12 + 6 unequal charges on the sphere S² with the long-range repulsion −r

18 classical particles lie on the unit sphere in ℝ³: 12 of kind A with charge q = 1 and 6 of kind B with charge q = 10. A pair at chord distance r has the energy qq′ times −r. Enclose the lowest total energy E₀.

Bounds are rounded outwards (lower ones down, upper ones up). Unless stated otherwise, gaps come from the printed bounds.

With t = x·y = 1 − r²/2, two unit charges have f(t) = −(2 − 2t)^(1/2). The zonal polynomials of S² are P₁ = t, P₂ = (3t² − 1)/2, P₃ = (5t³ − 3t)/2, P₄ = (35t⁴ − 30t² + 3)/8, … By the addition theorem, Σ_ij z_i z_j P_k(t_ij) ≥ 0 for any weights z.

First take z = q. Then any h = Σ c_k P_k ≤ f with c₁, c₂, … ≥ 0 gives E₀ ≥ [5184c₀ − 612h(1)]/2, as Σq = 72 and Σq² = 612. That is the Delsarte–Yudin problem for M = 144/17 ≈ 8.471 equal particles. If their low multipoles vanished, a particle's partners would have Σ t^j = M⟨t^j⟩ − 1, with the uniform average ⟨t^j⟩, that is −1, 1.8235, −1, 0.6941, … The best h of degree m touches f at the nodes t of their Gauss or Radau rule, with weights w, and proves 306 Σ w f. The table uses the unrounded t and w.
m | t (w) | f(t) | lower bound
1 | −0.134 (7.47) | −1.506 | −3442.5
2 | −1 (1.73), 0.127 (5.74) | −2.000, −1.321 | −3379.7
3 | −0.708 (3.04), 0.260 (4.43) | −1.848, −1.216 | −3368.56

A single h touches f at the same t for all pairs, whatever their charges. Instead give pairs of the kinds a and b their own h_ab = c_ab + Σ G_k[a, b] P_k ≤ f. If the matrices G_k are positive semidefinite, each multipole term T_k = ½ Σ_ij q_i q_j G_k[a_i, a_j] P_k(t_ij) is nonnegative, and E is a constant plus Σ_pairs qq′(f − h_ab) + Σ T_k. A certificate of degree 4, checked in interval arithmetic, is
h_AA = −1.34527 + 0.7934 P₁ + 0.1767 P₂ + 0.0806 P₃ + 0.0425 P₄
h_AB = −1.34665 + 0.7663 P₁ + 0.1431 P₂ + 0.0397 P₃ + 0.0061 P₄
h_BB = −1.35676 + 0.7403 P₁ + 0.116 P₂ + 0.0201 P₃ + 0.0009 P₄
The G_k pass an exact positivity test, with determinants 0.00014, 2.0×10⁻⁵, 4.4×10⁻⁵, 1.0×10⁻⁶. The constant is qq′c_ab for each pair, less ½q² Σ_k G_k[a, a] for each particle:
E₀ ≥ 66 × (−1.34527) + 720 × (−1.34665) + 1500 × (−1.35676) − 6 × 1.0932 − 300 × 0.8773 = −3363.26502.

Semidefinite programs give the best certificates. The middle columns are the dual optimum's nearest shell with at least 0.05 partners, as t (partners), and are uncertified.
degree | A around A | A around B | B around B | lower bound | seconds
1 | 0.097 (11) | −0.037 (12) | −0.191 (5) | −3440.2 | 0.05
2 | 0.47 (10.27) | 0.269 (8.62) | 0.027 (4) | −3376.8 | 0.1
4 | 0.818 (7.72) | 0.42 (5.76) | 0.108 (3.51) | −3363.20 | 0.1
5 | 0.848 (6.13) | 0.454 (5.58) | 0.095 (3.58) | −3362.75 | 0.1
7 | 0.899 (4.98) | 0.474 (4.69) | 0.113 (3.47) | −3361.913 | 0.2
12 | 0.929 (3.21) | 0.501 (4.08) | 0.115 (3.45) | −3361.691 | 0.3
20 | 0.929 (3.16) | 0.503 (3.91) | 0.117 (3.45) | −3361.686 | 0.7

The best of 800 numerical descents (point group C3v) has its nearest pairs in these ranges (up to four in a row).
pairs | t (partners) | energy of all such pairs
A around A | 0.93 to 0.91 (2.5), 0.77 (0.5), 0.68 (2), 0.43 (0.5) | −65.314
A around B | 0.59 to 0.54 (4), 0.26 to 0.2 (1.5), −0.11 (0.5), −0.23 (0.5) | −1028.362
B around B | 0.13 to 0.12 (3), −0.3 (1), −0.94 (1) | −2267.646
So −3361.686 ≤ E₀ ≤ −3361.322. Relative to the correlation energy (the 313.3 saved over random positions), the gap is 2.3% with a single h of degree 3, and with matrices 25% at degree 1, 4.9% at 2, 0.60% at 4, 0.46% at 5, 0.19% at 7, 0.12% at 12 and 0.12% at 20.

From unrounded values, the last gap comes from f − h on BB pairs (38%), T₇ (17%), f − h on AB pairs (15%), T₆ (8%) and other terms, each no larger (22% in all). In the degree-20 certificate, the top eigenvectors of G₁, G₂, …, times the charges, weight a B 9.6, 7.84, 4.76, 1.1, −1.04, −2.02 times as much as an A, against the charge ratio 10.